Four spins coupled to one boson mode

X and Z are Pauli matrices, a string is a product of them, and a annihilates a boson. Enclose the lowest eigenvalue E₀ of
  (a) H = −Z₁Z₂ − X₁ − 3X₂ − 4X₃ − 2X₄ + a†a + (a + a†)(2Z₁ + 2Z₂ + 2Z₃ + Z₄)
  (b) H = −Z₁Z₂ − X₁ − 2X₂ − 2X₃ − 2X₄ + 2a†a + (a + a†)(Z₁ + Z₂ + Z₃ + Z₄)
  (c) H = −2Z₁Z₂ − 4X₁ − 4X₂ − 4X₃ − 2X₄ + a†a + (a + a†)(2Z₁ + 2Z₂ + Z₃ + Z₄)

Bounds are rounded outwards (lower ones down, upper ones up). Percentages come from the rounded numbers as printed.

(a) A mode of frequency ω that couples to a spin operator Q has ωa†a + (a + a†)Q = ω(a + Q/ω)†(a + Q/ω) − Q²/ω. The first term is nonnegative, and is dropped. Here Q²/ω is
  (2Z₁ + 2Z₂ + 2Z₃ + Z₄)²/1 = 13 + 8Z₁Z₂ + 8Z₁Z₃ + 4Z₁Z₄ + 8Z₂Z₃ + 4Z₂Z₄ + 4Z₃Z₄, for a
so H ≥ −13 + K, with K = −9Z₁Z₂ − X₁ − 3X₂ − 4X₃ − 2X₄ − 8Z₁Z₃ − 4Z₁Z₄ − 8Z₂Z₃ − 4Z₂Z₄ − 4Z₃Z₄. On any set of mutually anticommuting strings P, Σ⟨P⟩² ≤ 1, because the operator Σ⟨P⟩P has the mean Σ⟨P⟩² and squares to that same number. These inequalities can be added with weights. The weighted sets
  3 × {Z₁Z₂, X₁}
  4 × {Z₁Z₂, X₂}
  6 × {X₃, Z₁Z₃}
  4 × {X₂, Z₂Z₃}
  2 × {X₃, Z₂Z₃}
  3 × {X₄, Z₁Z₄}
  3 × {X₄, Z₂Z₄}
  3 × {X₃, Z₃Z₄}
add up to 7⟨Z₁Z₂⟩² + 3⟨X₁⟩² + 8⟨X₂⟩² + 11⟨X₃⟩² + 6⟨X₄⟩² + 6⟨Z₁Z₃⟩² + 3⟨Z₁Z₄⟩² + 6⟨Z₂Z₃⟩² + 3⟨Z₂Z₄⟩² + 3⟨Z₃Z₄⟩² ≤ 28. By Cauchy–Schwarz, with each squared coupling divided by its coefficient in that sum,
  ⟨K⟩² ≤ 28·(81/7 + 1/3 + 9/8 + 16/11 + 4/6 + 64/6 + 16/3 + 64/6 + 16/3 + 16/3) = 96991/66,
so E₀ ≥ −51.3349.

For an upper bound, give the spins (⟨Z⟩, ⟨X⟩) = (1, 0), (1, 0), (0.96, 0.28), (0.96, 0.28), so that ⟨Q⟩ is 6.88 for a. A coherent state with a = −⟨Q⟩/ω adds −⟨Q⟩²/ω, and ⟨H⟩ = −1 − 4·0.28 − 2·0.28 − 47.3344 = −50.0144.

Hence −51.3349 ≤ E₀ ≤ −50.0144, a gap of 2.6% of the trial energy's depth below the mean over all spin states with no bosons (at 0). Numerically (uncertified) E₀ ≈ −50.6032, so the lower bound has 55% of the slack.

(b) Here Q²/ω is
  (Z₁ + Z₂ + Z₃ + Z₄)²/2 = 2 + Z₁Z₂ + Z₁Z₃ + Z₁Z₄ + Z₂Z₃ + Z₂Z₄ + Z₃Z₄, for a
so H ≥ −2 + K, with K = −2Z₁Z₂ − X₁ − 2X₂ − 2X₃ − 2X₄ − Z₁Z₃ − Z₁Z₄ − Z₂Z₃ − Z₂Z₄ − Z₃Z₄. The weighted sets
  1 × {Z₁Z₂, X₁}
  1 × {Z₁Z₂, X₂}
  1 × {X₃, Z₁Z₃}
  1 × {X₂, Z₂Z₃}
  1 × {X₄, Z₁Z₄}
  1 × {X₄, Z₂Z₄}
  1 × {X₃, Z₃Z₄}
add up to 2⟨Z₁Z₂⟩² + ⟨X₁⟩² + 2⟨X₂⟩² + 2⟨X₃⟩² + 2⟨X₄⟩² + ⟨Z₁Z₃⟩² + ⟨Z₁Z₄⟩² + ⟨Z₂Z₃⟩² + ⟨Z₂Z₄⟩² + ⟨Z₃Z₄⟩² ≤ 7. By Cauchy–Schwarz,
  ⟨K⟩² ≤ 7·(4/2 + 1 + 4/2 + 4/2 + 4/2 + 1 + 1 + 1 + 1 + 1) = 98,
so E₀ ≥ −2 − 7√2 ≥ −11.8995.

For an upper bound, give the spins (⟨Z⟩, ⟨X⟩) = (−0.96, 0.28), (−0.96, 0.28), (−0.8, 0.6), (−0.8, 0.6), so that ⟨Q⟩ is −3.52 for a. Then ⟨H⟩ = −(−0.96)·(−0.96) − 0.28 − 2·0.28 − 2·0.6 − 2·0.6 − 0.5·12.3904 = −10.3568.

Hence −11.8995 ≤ E₀ ≤ −10.3568, a gap of 15% of the trial energy's depth below the mean over all spin states with no bosons (at 0). Numerically E₀ ≈ −10.5606, so the lower bound has 87% of the slack.

(c) Here Q²/ω is
  (2Z₁ + 2Z₂ + Z₃ + Z₄)²/1 = 10 + 8Z₁Z₂ + 4Z₁Z₃ + 4Z₁Z₄ + 4Z₂Z₃ + 4Z₂Z₄ + 2Z₃Z₄, for a
so H ≥ −10 + K, with K = −10Z₁Z₂ − 4X₁ − 4X₂ − 4X₃ − 2X₄ − 4Z₁Z₃ − 4Z₁Z₄ − 4Z₂Z₃ − 4Z₂Z₄ − 2Z₃Z₄. The weighted sets
  4 × {Z₁Z₂, X₁}
  1 × {Z₁Z₂, X₂}
  2 × {X₃, Z₁Z₃}
  1 × {X₂, Z₂Z₃}
  1 × {X₃, Z₂Z₃}
  2 × {X₄, Z₁Z₄}
  2 × {X₂, Z₂Z₄}
  1 × {X₃, Z₃Z₄}
add up to 5⟨Z₁Z₂⟩² + 4⟨X₁⟩² + 4⟨X₂⟩² + 4⟨X₃⟩² + 2⟨X₄⟩² + 2⟨Z₁Z₃⟩² + 2⟨Z₁Z₄⟩² + 2⟨Z₂Z₃⟩² + 2⟨Z₂Z₄⟩² + ⟨Z₃Z₄⟩² ≤ 14. By Cauchy–Schwarz,
  ⟨K⟩² ≤ 14·(100/5 + 16/4 + 16/4 + 16/4 + 4/2 + 16/2 + 16/2 + 16/2 + 16/2 + 4) = 980,
so E₀ ≥ −10 − 14√5 ≥ −41.3050.

For an upper bound, give the spins (⟨Z⟩, ⟨X⟩) = (−0.96, 0.28), (−0.96, 0.28), (−0.96, 0.28), (−0.96, 0.28), so that ⟨Q⟩ is −5.76 for a. Then ⟨H⟩ = −2·(−0.96)·(−0.96) − 4·0.28 − 4·0.28 − 4·0.28 − 2·0.28 − 33.1776 = −38.9408.

Hence −41.3050 ≤ E₀ ≤ −38.9408, a gap of 6.1% of the trial energy's depth below the mean over all spin states with no bosons (at 0). Numerically E₀ ≈ −39.4486, so the lower bound has 79% of the slack.